Masses 1, 1 and 4 with charges 3, 3 and 1 in a 3D trap, at coupling 0.2

In the 3D continuum (ħ = 1), with no exchange symmetry imposed,
H = p₁²/2 + p₂²/2 + p₃²/8 + 3r₁²/2 + 3r₂²/2 + r₃²/2 + 1.8/r₁₂ + 0.6/r₁₃ + 0.6/r₂₃.
Bound the lowest energy E.

Final and intermediate bounds are rounded outwards (lower ones down, upper ones up), with their coefficients rounded in the safe direction. Gaps come from the printed bounds.

1. No repulsion. Dropping the positive repulsion leaves independent oscillators, so E ≥ (3/2)(√3 + √3 + 1/2) ≥ 5.946.

2. Tangents. By convexity in r², g/r ≥ 3g/(2d) − gr²/(2d³):
d = 1.5: 1.8/r₁₂ ≥ 1.8 − 0.534r₁₂²/2
d = 1.5: 0.6/r₁₃ ≥ 0.6 − 0.178r₁₃²/2
d = 1.5: 0.6/r₂₃ ≥ 0.6 − 0.178r₂₃²/2
The potential is then at least 3 + Σ Kᵢⱼrᵢ·rⱼ/2, with K = [2.288, 0.534, 0.178; 0.534, 2.288, 0.178; 0.178, 0.178, 0.644].

3. A sum of squares. For symmetric B and the mass matrix M, Σ ‖(∇ⱼ + (Br)ⱼ)ψ‖²/(2mⱼ) ≥ 0 says that the kinetic energy plus r·BM⁻¹Br/2 is at least (3/2)Σ Bᵢᵢ/mᵢ. B = [1.49, 0.18, 0.09; 0.18, 1.49, 0.09; 0.09, 0.09, 1.56] leaves
K − BM⁻¹B = [0.033475, −0.004425, −0.0074; −0.004425, 0.033475, −0.0074; −0.0074, −0.0074, 0.0194],
which is diagonally dominant, hence nonnegative. Dropping it, E ≥ 3 + (3/2)(1.49 + 1.49 + 1.56/4) = 8.055.

4. A Gaussian trial state. In exp(−r·Cr/20), ⟨pᵢ²⟩ = 0.15Cᵢᵢ, and each Cartesian component has the covariance 5C⁻¹. A component of rᵢⱼ has the variance σ² = 5(C⁻¹ᵢᵢ + C⁻¹ⱼⱼ − 2C⁻¹ᵢⱼ), and ⟨1/rᵢⱼ⟩ = √(2/π)/σ. Take C = [14, 2, 1; 2, 14, 1; 1, 1, 14], whose leading minors are 14, 192, 2664, with C⁻¹ = [195, −27, −12; −27, 195, −12; −12, −12, 192]/2664.
Kinetic energy: 0.075(14 + 14 + 14/4) = 2.3625
Trap: (15/2)(3·195 + 3·195 + 192)/2664 ≤ 3.8345
Repulsion: √(1065.6/π)·(1.8/√444 + 0.6/√411 + 0.6/√411) ≤ 2.6635
So E ≤ 2.3625 + 3.8345 + 2.6635 ≤ 8.861.

Result: 8.055 ≤ E ≤ 8.861. The gap is 27.7% of the trial energy's rise above step 1, 2.915.

Second case. With no exchange symmetry imposed,
H = p₁²/2 + p₂²/2 + p₃²/8 + 3r₁²/2 + 3r₂²/2 + r₃²/2 + 4.5/r₁₂ + 1.5/r₁₃ + 1.5/r₂₃.

1. No repulsion. As in the last case.

2. Tangents. By convexity in r², g/r ≥ 3g/(2d) − gr²/(2d³):
d = 1.7: 4.5/r₁₂ ≥ 3.9705 − 0.916r₁₂²/2
d = 1.7: 1.5/r₁₃ ≥ 1.3235 − 0.306r₁₃²/2
d = 1.7: 1.5/r₂₃ ≥ 1.3235 − 0.306r₂₃²/2
The potential is then at least 6.6175 + Σ Kᵢⱼrᵢ·rⱼ/2, with K = [1.778, 0.916, 0.306; 0.916, 1.778, 0.306; 0.306, 0.306, 0.388].

3. A sum of squares. B = [1.27, 0.36, 0.16; 0.36, 1.27, 0.16; 0.16, 0.16, 1.13] leaves
K − BM⁻¹B = [0.0291, −0.0048, 0; −0.0048, 0.0291, 0; 0, 0, 0.017575],
which is diagonally dominant, hence nonnegative. Dropping it, E ≥ 6.6175 + (3/2)(1.27 + 1.27 + 1.13/4) ≥ 10.851.

4. A Gaussian trial state. Take C = [12, 4, 2; 4, 12, 2; 2, 2, 10], whose leading minors are 12, 128, 1216, with C⁻¹ = [116, −36, −16; −36, 116, −16; −16, −16, 128]/1216.
Kinetic energy: 0.075(12 + 12 + 10/4) = 1.9875
Trap: (15/2)(3·116 + 3·116 + 128)/1216 ≤ 5.0823
Repulsion: √(486.4/π)·(4.5/√304 + 1.5/√276 + 1.5/√276) ≤ 5.4584
So E ≤ 1.9875 + 5.0823 + 5.4584 ≤ 12.529.

Result: 10.851 ≤ E ≤ 12.529. The gap is 25.5% of the trial energy's rise above step 1, 6.583.

Third case. With no exchange symmetry imposed,
H = p₁²/2 + p₂²/2 + p₃²/8 + 3r₁²/2 + 3r₂²/2 + r₃²/2 + 9/r₁₂ + 3/r₁₃ + 3/r₂₃.

1. No repulsion. Dropping the positive repulsion leaves independent oscillators, so E ≥ (3/2)(√3 + √3 + 1/2) ≥ 5.94.

2. Tangents. By convexity in r², g/r ≥ 3g/(2d) − gr²/(2d³):
d = 2: 9/r₁₂ ≥ 6.75 − 1.125r₁₂²/2
d = 2: 3/r₁₃ ≥ 2.25 − 0.375r₁₃²/2
d = 2: 3/r₂₃ ≥ 2.25 − 0.375r₂₃²/2
The potential is then at least 11.25 + Σ Kᵢⱼrᵢ·rⱼ/2, with K = [1.5, 1.125, 0.375; 1.125, 1.5, 0.375; 0.375, 0.375, 0.25].

3. A sum of squares. B = [1.1, 0.5, 0.21; 0.5, 1.1, 0.21; 0.21, 0.21, 0.77] leaves
K − BM⁻¹B = [0.028975, 0.013975, −0.001425; 0.013975, 0.028975, −0.001425; −0.001425, −0.001425, 0.013575],
which is diagonally dominant, hence nonnegative. Dropping it, E ≥ 11.25 + (3/2)(1.1 + 1.1 + 0.77/4) ≥ 14.83.

4. A Gaussian trial state. Take C = [11, 5, 2; 5, 11, 2; 2, 2, 7], whose leading minors are 11, 96, 624, with C⁻¹ = [73, −31, −12; −31, 73, −12; −12, −12, 96]/624.
Kinetic energy: 0.075(11 + 11 + 7/4) ≤ 1.782
Trap: (15/2)(3·73 + 3·73 + 96)/624 ≤ 6.419
Repulsion: √(249.6/π)·(9/√208 + 3/√193 + 3/√193) ≤ 9.412
So E ≤ 1.782 + 6.419 + 9.412 ≤ 17.62.

Result: 14.83 ≤ E ≤ 17.62. The gap is 23.9% of the trial energy's rise above step 1, 11.68.